Stability against breakup of charges (−1, −1, −1, +1, +2) of masses (10, 10, 10, 5, 1) in a plane

Five point charges move in a continuous plane, with H = Σ pᵢ²/2mᵢ + Σᵢ<ⱼ qᵢqⱼ/rᵢⱼ and ħ = 1. Particles 1 to 5 have charges −1, −1, −1, +1, +2 and masses 10, 10, 10, 5, 1. E is the bottom of the spectrum, at zero total momentum. No exclusion principle is imposed, as if identical particles were bosons or all had different internal states. Labels such as 14 name groups of particles. Is there a bound state, and by how much?

All bounds are rounded outwards (lower ones down, upper ones up), with T and the required −V rounded up. Percentages come from the printed numbers and, except the first trial function's, are rounded down.

By the HVZ theorem the continuum starts at the lowest breakup into two fragments. A trial energy proves binding only against lower bounds on those. A fragment with no attraction counts as 0, and a pair with attraction −g/r and ν = 1/mᵢ + 1/mⱼ has −2g²/ν. Triples are bounded below by a verified local energy (Barta) or by their pairs, and quadruples by a splitting into triples. Upper bounds come from Gaussians or from their own breakups. Rounded outwards:
14, 24, 34: g = 1, ν = 0.3, energy [−6.6667, −6.6666]
15, 25, 35: g = 2, ν = 1.1, energy [−7.2728, −7.2727]
124, 134, 234: [−7.6577, −7.5908], at least 13% below its pair 14
125, 135, 235: [−12.3899, −12.3273], at least 69% below its pair 15
145, 245, 345: [−7.3042, −7.2727], not shown to be below its pair 15
1234: [−10.1821, −7.5908]
1235: [−16.2931, −13.6736]
1245, 1345, 2345: [−19.6561, −15.6421]

The breakups, up to symmetry, are:
fragments | their charges | energy
125 + 34 | 0, 0 | [−19.0566, −18.9939]
1245 + 3 | +1, −1 | [−19.6561, −15.6421]
124 + 35 | −1, +1 | [−14.9305, −14.8635]
1235 + 4 | −1, +1 | [−16.2931, −13.6736]
1234 + 5 | −2, +2 | [−10.1821, −7.5908]
145 + 23 | +2, −2 | [−7.3042, −7.2727]
123 + 45 | −3, +3 | 0
The threshold is in [−19.6561, −18.9939]. If the lowest breakup has oppositely charged fragments, their 1/r tail binds them. So it's enough to get below the breakups whose fragments aren't oppositely charged, which lie at or above −19.0566 (125 + 34).

A first trial function is exp(−Σ aᵢⱼrᵢⱼ²), with a₁₄ = a₂₄ = a₃₄ = 6.1, a₁₅ = a₂₅ = a₃₅ = 2.2 and the rest zero. Its kinetic energy is Σaν ≈ (3 × 6.1 × 0.3 + 3 × 2.2 × 1.1) ≈ 12.75. Each ⟨1/r⟩ is √(2π/Ω), where Ω is the pair's resistance in a network of conductances aᵢⱼ: Ω₁₂ = Ω₁₃ = Ω₂₃ = 0.2410, Ω₁₄ = Ω₂₄ = Ω₃₄ = 0.1350, Ω₁₅ = Ω₂₅ = Ω₃₅ = 0.2318, Ω₄₅ = 0.2062. The potential energy is 3 × 5.106 − 3 × 6.822 − 6 × 5.206 + 2 × 5.520 ≈ −25.34. The total, about −12.59, is 36% short of −19.6561.

Sums of such Gaussians, symmetrized and with every aᵢⱼ locally optimized as a random search adds terms, under a growing cap on their widths, give in ball arithmetic the upper bounds U. Margins are relative, and rounded down.
Gaussians | U | margin below −19.6561 | below −18.9939 (no proof) | seconds
1 | −16.38 | −16.7% | −13.8% | 0.02
4 | −20.17 | 2.61% | 6.19% | 0.09
12 | −21.41 | 8.92% | 12.7% | 0.6
35 | −21.7414 | 10.6% | 14.4% | 1.8
100 | −21.7945 | 10.8% | 14.7% | 6.8
300 | −21.8009 | 10.9% | 14.7% | 49

U first passes −19.6561 with four Gaussians. The system is bound, by at least 2.14. A separate splitting of H into triples gives E ≥ −32.158, so the binding energy is at most 13.2.

In the last trial state (⟨1/r⟩ is rounded so as to raise the energy, and ⟨r⟩ is uncertified):
pairs | qᵢqⱼ | ⟨1/r⟩ | ⟨r⟩ | ⟨r⟩ of the pair alone
12, 13, 23 | +1 | 5.2127 | 0.274 | –
14, 24, 34 | −1 | 9.0941 | 0.223 | 0.150
15, 25, 35 | −2 | 6.9892 | 0.267 | 0.275
45 | +2 | 4.9891 | 0.310 | –
Its potential energy is thus V ≤ −43.601, and its kinetic energy is found to be T ≤ 17.306/m₁ + 17.306/m₂ + 17.306/m₃ + 25.348/m₄ + 11.540/m₅. For other masses the same state, best dilated, gives E ≤ −V²/(4T). That proves binding if it's below each breakup whose fragments don't have opposite charges, since a 1/r tail binds any that do. For a fragment of three or more, lighter particles keep the lower bound, and ones f times as heavy at worst multiply it by f. For example:
change | T | E ≤ | those breakups ≥ | verdict
m₁ × 0.8 | 22.235 | −21.374 | −19.057 (125 + 34) | bound
m₁ × 1.25 | 21.456 | −22.150 | −22.155 (125 + 34) | undecided
m₄ × 0.8 | 23.069 | −20.601 | −18.105 (125 + 34) | bound
m₄ × 1.25 | 20.788 | −22.862 | −20.083 (125 + 34) | bound
m₅ × 0.8 | 24.687 | −19.251 | −19.057 (125 + 34) | bound
m₅ × 1.25 | 19.494 | −24.379 | −22.155 (125 + 34) | bound
m₁, m₂ and m₃ × 0.8 | 23.100 | −20.574 | −18.544 (125 + 34) | bound
m₁, m₂ and m₃ × 1.25 | 20.764 | −22.888 | −22.631 (125 + 34) | bound
At the original masses it's enough that −V ≥ 41.403 > √(4 × 21.802 × 19.6561). The repulsions add up to at most 25.62 and can only raise thresholds, so they could all be 8.5% stronger.